Two qubits with YY coupling, and two modes with bond and transverse coupling

With Pauli matrices X, Y, Z and untruncated oscillators a and b, in units of a's quantum,
H = Z₁ + Z₂ + 0.25Y₁Y₂ + a†a + 2b†b + 0.5Y₁Y₂(a + a†) + 0.6(X₁ − X₂)(b + b†).
Bound the ground energy E from below, by sums of squares and by constraints on the ground state's moments.

Bounds are rounded outwards (lower ones down, upper ones up). Gaps and percentages come from the printed numbers, unless stated otherwise.

H is real and commutes with Z₁Z₂(−1)^(b†b) and the relabelling (2 → 1, 1 → 2, b → −b). A Ritz state with up to 8 quanta gives E ≤ −2.26007800, which is S ≈ 0.245 below the uncoupled level at −2.01556. Dropping the squares A†A with A = 0.5Y₁Y₂ + a and 2A†A with A = 0.3(X₁ − X₂) + b leaves −0.61 + Z₁ + Z₂ + 0.36X₁X₂ + 0.25Y₁Y₂, so E ≥ −2.6131, a gap of 1.4 S.

Any other squares A†A may be dropped too, if what remains acts on the qubits alone. Letting A combine a, a†, b, b† and qubit operators of the same symmetry gives −2.3015, closing 88% of that gap. Further terms in A, the best pair first, with the runners-up in brackets:
Y₁Y₂b and Y₁Y₂b†: −2.2952, 90% closed (in their place, the pair with Z₁Z₂b would reach about −2.2952 and that with X₁X₂b −2.2967).
(i(Y₁b − Y₂b)) and (i(Y₁b† − Y₂b†)): −2.2712, 97% closed (in their place, the pair with (X₁Z₂b − Z₁X₂b) would reach about −2.2739 and that with Z₁Z₂a −2.2922).
X₁X₂a and X₁X₂a†: −2.2657, 98% closed (in their place, the pair with (X₁Z₂b − Z₁X₂b) would reach about −2.2671 and that with Z₁Z₂a −2.2673).
(X₁a − X₂a) and (X₁a† − X₂a†): −2.2622, 99% closed (in their place, the pair with (i(Y₁Z₂a − Z₁Y₂a)) would reach about −2.2622 and that with (X₁Z₂b − Z₁X₂b) −2.2641).

Pruned and rounded, such a certificate is H = R + Σ Qᵢⱼvᵢ†vⱼ, with Q positive semidefinite and given by its lower triangle:
v = (Z₁ + Z₂, i(X₁Y₂ + Y₁X₂), Y₁Y₂, a, a†, i(Y₁b − Y₂b), i(Y₁b† − Y₂b†), X₁X₂a),
Q = [0.019; −0.033, 0.279; −0.029, 0.5, 0.972; 0.01, 0.104, 0.31, 0.956; −0.01, 0.104, 0.19, 0, 0.043; 0.091, −0.163, −0.147, −0.028, −0.045, 0.475; 0, −0.072, −0.147, −0.045, −0.028, 0, 0.024; 0, 0, 0, 0, 0, 0, 0, 0.001].
v = (X₁ − X₂, i(Y₁Z₂ − Z₁Y₂), b, b†, Y₁Y₂b, Y₁Y₂b†),
Q = [0.059; 0.058, 0.059; 0.114, 0.114, 0.483; 0.023, 0.023, 0, 0.018; 0.114, 0.114, 0.482, 0, 0.483; 0.023, 0.023, 0, 0.017, 0, 0.018].
Expanding reproduces H's terms with oscillators, for example:
X₁b: 0.091 + 0.163 + 0.072 + 0.114 + 0.023 + 0.114 + 0.023 = 0.6
Y₁Y₂a: 0.31 + 0.19 = 0.5
a†a: 0.956 + 0.043 + 0.001 = 1
b†b: 2·0.475 + 2·0.024 + 0.483 + 0.018 + 0.483 + 0.018 = 2
Z₁a: 0.01 − 0.01 = 0
iY₁b: 0.147 − 0.147 = 0
iX₁Y₂a: −0.104 + 0.104 = 0
iY₁Z₂b: 0.091 + 0.163 − 0.072 − 0.114 + 0.023 − 0.114 + 0.023 = 0
iY₁ab: 0.045 − 0.045 = 0
iY₁b†a: 0.028 − 0.028 = 0
What remains is R = −1.931 + 0.368X₁X₂ + 0.364(Y₁Y₂ − Z₁Z₂), whose lowest eigenvalue gives E ≥ −2.299. This short version closes 89% of the first gap.

Allowing every A that is linear in the oscillators is the same as minimizing ⟨H⟩ over moments of degree 2 with all ⟨A†A⟩ ≥ 0, and gives −2.26025. An eigenstate also has ⟨[H, O]⟩ = 0, which that optimum violates. Of the most violated cases, these four gain most, with shares from unrounded bounds:
[H, Z₁Z₂a] = 0.5X₁X₂ − Z₁Z₂a − 1.2i(Y₁Z₂ab + Y₁Z₂b†a − Z₁Y₂ab − Z₁Y₂b†a) has the mean −0.0025. Imposed alone, it closes 2.1% of what is left.
[H, X₁X₂a²] = Z₁Z₂a − 2X₁X₂a² + 2i(X₁Y₂a² + Y₁X₂a²) has the mean 0.0068. Imposed alone, it closes 2.1% of what is left.
[H, X₁b] = −0.6 + 0.6X₁X₂ − 2X₁b + 2iY₁b − 0.5iZ₁Y₂b − i(Z₁Y₂ab + Z₁Y₂a†b) has the mean 0.0015. Imposed alone, it closes under 1% of what is left.
[H, Z₁a] = 0.5iX₁Y₂ − Z₁a + 0.5iX₁Y₂a − 1.2i(Y₁ab + Y₁b†a) + i(X₁Y₂a² + X₁Y₂a†a) has the mean 0.0012. Imposed alone, it closes under 1% of what is left.
A ground state has ⟨O†[H, O]⟩ ≥ 0 as well, since O cannot lower its energy. The cases that limit the fourth moments are
O = a²: ⟨Y₁Y₂a†²a + 2a†²a²⟩ ≤ 0.
O = ab: ⟨0.6(X₁a†b†a − X₂a†b†a) + 0.5Y₁Y₂a†b†b + 3a†b†ab⟩ ≤ 0.
O = b²: ⟨1.2(X₁b†²b − X₂b†²b) + 4b†²b²⟩ ≤ 0.

In the table O runs over the products whose commutator fits the degree, and ⟨Oᵢ†[H, Oⱼ]⟩ is a positive matrix.
constraints | moments | lower bound | gap/S | time
degree 2: squares | 44 | −2.26025 | 7.0e-4 | 10 ms
and [H, O] | 44 | −2.26019 | 4.6e-4 | 10 ms
and O†[H, O] | 44 | −2.26019 | 4.6e-4 | 30 ms
degree 4: squares alone | 189 | −2.26025 | 7.0e-4 | 80 ms
and O†[H, O] for O = a², ab, b² | 189 | −2.2600797 | 6.9e-6 | 90 ms
and [H, O] | 189 | −2.26007893 | 3.8e-6 | 0.1 s
and O†[H, O] | 189 | −2.26007831* | 1.3e-6 | 0.3 s
*Proved, but the solver was too inaccurate to tell whether these constraints give more.
Squares of degree 4 alone gain nothing, as their quartic terms cannot cancel. The solver's residuals are bounded with the ground state's ‖aᵏψ‖ ≤ 0.5ᵏ and ‖bᵏψ‖ ≤ 0.6ᵏ, which follow from taking those powers for O. Maximizing ⟨H⟩ under the last row's constraints gives E ≤ −2.2600778 with no trial state.

With ⟨H⟩ held below the Ritz bound, the sixth row encloses these moments of the equal mixture of ground states:
moment | first row's optimum (uncertified) | proved
⟨Z₁⟩ | −0.923 | [−0.9230, −0.9229]
⟨Y₁Y₂⟩ | −0.085 | [−0.0850, −0.0849]
⟨X₁b⟩ | −0.185 | [−0.1850, −0.1849]
⟨Y₁Y₂a⟩ | −0.102 | [−0.1013, −0.1012]
⟨a²⟩ | 0.051 | [0.0506, 0.0507]
⟨a†a⟩ | 0.013 | [0.0132, 0.0133]
⟨b†b⟩ | 0.070 | [0.0695, 0.0696]